Casimir bounds for a Heisenberg magnet on a graph of five sites and seven bonds

Site i has spin sᵢ and spin vector Sᵢ (ħ = 1). Enclose the lowest eigenvalue E₀ of
  (a) H = S₁·S₂ + 2S₁·S₃ + 2S₁·S₄ + S₂·S₅ + 2S₃·S₄ + 2S₃·S₅ + 2S₄·S₅, with all spins 3/2
  (b) H = 4S₁·S₂ + 3S₁·S₃ + 3S₁·S₄ + 4S₂·S₅ + 4S₃·S₄ + 3S₃·S₅ + 3S₄·S₅, with spin 3/2 on sites 1 and 5; 2 on site 2; 1 on sites 3 and 4
  (c) H = S₁·S₂ + S₁·S₃ + S₁·S₄ + S₂·S₅ + S₃·S₄ + S₃·S₅ + S₄·S₅, with spin 5/2 on sites 1, 3, 4 and 5; 1/2 on site 2

(a) Giving each term its own lowest eigenvalue, E₀ ≥ −45. Larger blocks can do better, and the addition of angular momenta solves some of them.

If the spins of two groups of sites add up to p ≥ q, the scalar product of their spin vectors is at least −q(p + 1). Allowing stars (a site with some of its neighbours), write H as the sum of the left sides in
  S₁·(S₂ + S₃ + S₄) ≥ −(3/2)·(11/2) = −33/4
  S₃·(S₁ + S₄ + S₅) ≥ −33/4
  S₄·(S₁ + S₃ + S₅) ≥ −33/4
  S₅·(S₂ + S₃ + S₄) ≥ −33/4
The shared terms add up: 1 + 1 = 2 for S₁·S₃, S₁·S₄, S₃·S₄, S₃·S₅, S₄·S₅. So E₀ ≥ −33.

Over all pairs of a group with total spin S, Σ Sᵢ·Sⱼ = [S(S+1) − Σ sᵢ(sᵢ+1)]/2. Allowing fully connected groups, write H as the sum of the left sides in
  S₁·(S₂ + S₃ + S₄) ≥ −33/4
  S₅·(S₂ + S₃ + S₄) ≥ −33/4
  S₁·S₃ + S₁·S₄ + S₃·S₄ ≥ (3/4 − 3·(15/4))/2 = −21/4
  S₃·S₄ + S₃·S₅ + S₄·S₅ ≥ −21/4
Here 1 + 1 = 2 for S₁·S₃, S₁·S₄, S₃·S₅, S₄·S₅, S₃·S₄. So E₀ ≥ −27. Allowing bipartite blocks (two groups with every bond between them) gains nothing.

For an upper bound, take the state with
  S₁ + S₅ (spin 3) and S₂ + S₃ + S₄ (spin 9/2) coupled to spin 3/2 up, with scalar product −33/2 and ⟨S₁ᶻ⟩ = ⟨S₅ᶻ⟩ = −9/10, ⟨S₂ᶻ⟩ = ⟨S₃ᶻ⟩ = ⟨S₄ᶻ⟩ = 11/10
In a group of sites at its largest spin p, Sᵢ acts as sᵢ/p times the group's spin, and an inner bond gives sᵢsⱼ. The moments follow from a rule: if spins p and q are coupled to total spin S with Sᶻ = S, the first has the mean z component [S(S+1) + p(p+1) − q(q+1)]/(2S + 2). This gives ⟨H⟩ = −11/4 + 2·(−11/4) + 2·(−11/4) − 11/4 + 2·(9/4) + 2·(−11/4) + 2·(−11/4) = −23.

Hence −27 ≤ E₀ ≤ −23, a gap of 17% of the trial energy's depth below the spectrum's mean (at 0). Numerically (uncertified) E₀ ≈ −23.2005, so the lower bound has 95% of the slack.

(b) Term by term, E₀ ≥ −74.

Allowing stars, write H as the sum of the left sides in
  S₁·(S₂ + S₃ + S₄) ≥ −(3/2)·5 = −15/2
  3S₂·(S₁ + S₅) ≥ −3·2·4 = −24
  2S₃·(S₁ + S₄ + S₅) ≥ −2·1·5 = −10
  2S₄·(S₁ + S₃ + S₅) ≥ −10
  S₅·(S₂ + S₃ + S₄) ≥ −15/2
Here 1 + 3 = 4 for S₁·S₂; 1 + 2 = 3 for S₁·S₃, S₁·S₄; 3 + 1 = 4 for S₂·S₅; 2 + 2 = 4 for S₃·S₄; 2 + 1 = 3 for S₃·S₅, S₄·S₅. So E₀ ≥ −59.

Allowing fully connected groups, write H as the sum of the left sides in
  S₁·(S₂ + S₃ + S₄) ≥ −15/2
  3S₂·(S₁ + S₅) ≥ −24
  S₅·(S₂ + S₃ + S₄) ≥ −15/2
  2[S₁·S₃ + S₁·S₄ + S₃·S₄] ≥ 2(3/4 − 15/4 − 2·2)/2 = −7
  2[S₃·S₄ + S₃·S₅ + S₄·S₅] ≥ 2(3/4 − 2·2 − 15/4)/2 = −7
Here 1 + 3 = 4 for S₁·S₂; 1 + 2 = 3 for S₁·S₃, S₁·S₄, S₃·S₅, S₄·S₅; 3 + 1 = 4 for S₂·S₅; 2 + 2 = 4 for S₃·S₄. So E₀ ≥ −53. Allowing bipartite blocks gains nothing.

For an upper bound, take the state with
  S₁ + S₅ (spin 3) and S₂ + S₃ + S₄ (spin 4) coupled to spin 1 up, with scalar product −15 and ⟨S₁ᶻ⟩ = ⟨S₅ᶻ⟩ = −3/4, ⟨S₂ᶻ⟩ = 5/4, ⟨S₃ᶻ⟩ = ⟨S₄ᶻ⟩ = 5/8
This gives ⟨H⟩ = 4·(−15/4) + 3·(−15/8) + 3·(−15/8) + 4·(−15/4) + 4 + 3·(−15/8) + 3·(−15/8) = −97/2 = −48.5.

Hence −53 ≤ E₀ ≤ −48.5, a gap of 9.3% of the trial energy's depth below the spectrum's mean (at 0). Numerically E₀ ≈ −48.5690, so the lower bound has 98% of the slack.

(c) Term by term, E₀ ≥ −189/4.

Allowing stars, write H as the sum of the left sides in
  (1/2)S₁·(S₂ + S₃ + S₄) ≥ −(1/2)·(5/2)·(13/2) = −65/8
  (1/2)S₂·(S₁ + S₅) ≥ −(1/2)·(1/2)·6 = −3/2
  (1/2)S₃·(S₁ + S₄ + S₅) ≥ −(1/2)·(5/2)·(17/2) = −85/8
  (1/2)S₄·(S₁ + S₃ + S₅) ≥ −85/8
  (1/2)S₅·(S₂ + S₃ + S₄) ≥ −65/8
Here 1/2 + 1/2 = 1 for S₁·S₂, S₁·S₃, S₁·S₄, S₂·S₅, S₃·S₄, S₃·S₅, S₄·S₅. So E₀ ≥ −39.

Allowing fully connected groups, write H as the sum of the left sides in
  (1/2)S₁·(S₂ + S₃ + S₄) ≥ −65/8
  (1/2)S₂·(S₁ + S₅) ≥ −3/2
  (1/2)S₅·(S₂ + S₃ + S₄) ≥ −65/8
  (1/2)[S₁·S₃ + S₁·S₄ + S₃·S₄] ≥ (1/2)(3/4 − 3·(35/4))/2 = −51/8
  (1/2)[S₃·S₄ + S₃·S₅ + S₄·S₅] ≥ −51/8
Here 1/2 + 1/2 = 1 for S₁·S₂, S₁·S₃, S₁·S₄, S₂·S₅, S₃·S₅, S₄·S₅, S₃·S₄. So E₀ ≥ −61/2 = −30.5. Allowing bipartite blocks gains nothing.

For an upper bound, take the state with
  S₁ + S₅ (spin 5) and S₂ + S₃ + S₄ (spin 11/2) coupled to spin 1/2 up, with scalar product −65/2 and ⟨S₁ᶻ⟩ = ⟨S₅ᶻ⟩ = −5/6, ⟨S₂ᶻ⟩ = 13/66, ⟨S₃ᶻ⟩ = ⟨S₄ᶻ⟩ = 65/66
This gives ⟨H⟩ = −65/44 − 325/44 − 325/44 − 65/44 + 25/4 − 325/44 − 325/44 = −105/4 = −26.25.

Hence −30.5 ≤ E₀ ≤ −26.25, a gap of 16% of the trial energy's depth below the spectrum's mean (at 0). Numerically E₀ ≈ −26.2500, so the lower bound has all of the slack.